Two-dimensional H₂⁺ at a bond length of 1.5, odd in x and z: finding a lower bound with a short, complete proof

An electron moves in the xz plane around two fixed nuclei on the z axis: A, of charge 1, at z = −0.75, and B, of charge 1, at z = 0.75. Its distances are a from A and b from B. E is the lowest level that is odd in x and z. In atomic units, without the constant Coulomb energy between A and B,
  H = −∇²/2 + V, with V = −1/a − 1/b.
A large variational calculation gives E ≈ −0.336467 (computed), and the continuum for this symmetry starts at 0. The task is to prove a lower bound without a basis set.

The configurations are |a − b| ≤ 1.5 ≤ a + b. Let c = (a² + b² − 2.25)/(2ab), the cosine of the angle between the directions to A and B. Also z = (a² − b²)/3. The lowest state is unique and has no nodes beyond those that its symmetry forces, so it is χ times a function of a and b that is symmetric in a and b, where χ = xz. As ∇²χ = 0, ∇²(χf) = χΔf, where Δf = ∇²f + 2∇χ·∇f/χ. Then
  |∇a|² = 1, |∇b|² = 1, ∇a·∇b = c, Δa = 3/(2az) + 5/a, Δb = 5/b − 3/(2bz).

The local energy of φ = χ exp(−S) is
  W = Hφ/φ = V + ΔS/2 − |∇S|²/2.
For any state ψ of this form, integration by parts gives ⟨ψ|H − W|ψ⟩ = ∫|∇ψ − ψ∇φ/φ|²/2 ≥ 0, so E ≥ inf W (Barta's inequality). Here S must be finite inside the region. It may have cusps, but no kink across a line, which would add a delta function to W. To be checked by hand, the proof must be short, so allow at most 20 terms in the numerator of W minus a constant, as one fraction in a and b. Limits are for ε → 0⁺. Proved bounds are rounded outwards.

A beam search adds simple terms to S one at a time, within that limit, with constants sized from the variational calculation. At each step it keeps up to three forms of S, judged by their gap to the computed E and the length of the numerator, and in all it tries only a few. The steps below retrace the winning form, and show in hindsight that all but the last fall short of the final bound. Each new term is compared with others that are picked afterwards, from those that do clearly worse, or from the best few of those that are too long for the search.

Start with S = α(a + b), for which
  W = 3α/(4az) − 3α/(4bz) + (5α − 2)/(2a) + (5α − 2)/(2b) − α² − α²c.
A search over simple configurations finds a few that bound inf W from above.
  At a = 1.5 + ε, b = ε (at B), εW tends to C₁ = 3α/2 − 1, which must not be negative.
  At a = 1/ε + 1.5, b = 1/ε (far away, on the axis, on the side of B), W tends to W₁ = −2α².
So inf W ≤ W₁ + 2C₁ = −2α² + 3α − 2 = −7/8 − (4α − 3)²/8. Whatever the coefficients, that is at most −0.87.

Some candidates for a term βf, with all the coefficients optimized (computed):
  f | terms in the numerator | best β | inf W
  ab/(20 + a + b) | 36 | −2.7 | −0.46
  ab | 19 | no gain (meaning under about 1% of what is left to gain)
  ln(a + b) | 15 | 0.42 | −0.36
  a² + b² | 19 | no gain
The winning form has f = ln(a + b), for which Δf = 3/(2az(a + b)) − 3/(2bz(a + b)) + 5/(a(a + b)) + 5/(b(a + b)) − 2(1 + c)/(a + b)², so that S = α(a + b) + β ln(a + b).
The optimum has α ≈ 0.390 and β ≈ 0.415. To leave room to round the coefficients, aim for E ≥ −0.363.

Round the coefficients to fractions one at a time, optimizing the rest again. Repeat with larger denominators, and keep the shortest proof found. With S = 39(a + b)/100 + 21 ln(a + b)/50,
  ∂S/∂a = 39/100 + 21/(50(a + b)) = 3(14 + 13a + 13b)/(100(a + b))
  ∂S/∂b = 39/100 + 21/(50(a + b)) = 3(14 + 13a + 13b)/(100(a + b))
  ΔS = 117/(200az) − 117/(200bz) + 39/(20a) + 39/(20b) + 63/(100az(a + b)) − 63/(100bz(a + b)) + 21/(10a(a + b)) + 21/(10b(a + b)) − 21(1 + c)/(25(a + b)²)
Multiply W + 0.363 by D = 80000ab(a + b)², which is positive, one part at a time:
  D(V + 0.363) = −80000a³ − 240000a²b − 240000ab² − 80000b³ + 29040a³b + 58080a²b² + 29040ab³
  DΔS/2 = −37800 − 70200a − 70200b + 67200a² + 134400ab + 67200b² + 78000a³ + 234000a²b + 234000ab² + 78000b³
  D|∇S|²/2 = 36ab(14 + 13a + 13b)² + 9(14 + 13a + 13b)²(−9 + 4a² + 4b²) + 36ab(14 + 13a + 13b)²
    = −15876 − 29484a − 29484b − 6633a² − 13266ab − 6633b² + 13104a³ + 39312a²b + 39312ab² + 13104b³ + 6084a⁴ + 24336a³b + 36504a²b² + 24336ab³ + 6084b⁴
  N = D(W + 0.363) = −21924 − 40716a − 40716b + 73833a² + 147666ab + 73833b² − 15104a³ − 45312a²b − 45312ab² − 15104b³ − 6084a⁴ + 4704a³b + 21576a²b² + 4704ab³ − 6084b⁴
W is lowest near a = 3.8, b = 2.3, so try simple squares, including some that are small there, along with factors that can't be negative in any configuration, and choose among them by linear programming:
  N = 58(6 − a − b)²(7 + 20a + 20b)(−1.5 + a + b) + 4(1811a² + 3606ab + 1811b²)(1.5 + a − b)(1.5 − a + b) + 375a² + 894ab + 375b² + 150a³ + 450a²b + 450ab² + 150b³ + 256a²b²
In the final forms, every term is a product of squares and of factors that are nonnegative in the allowed ranges, so W ≥ −0.363 everywhere, and E ≥ −0.363.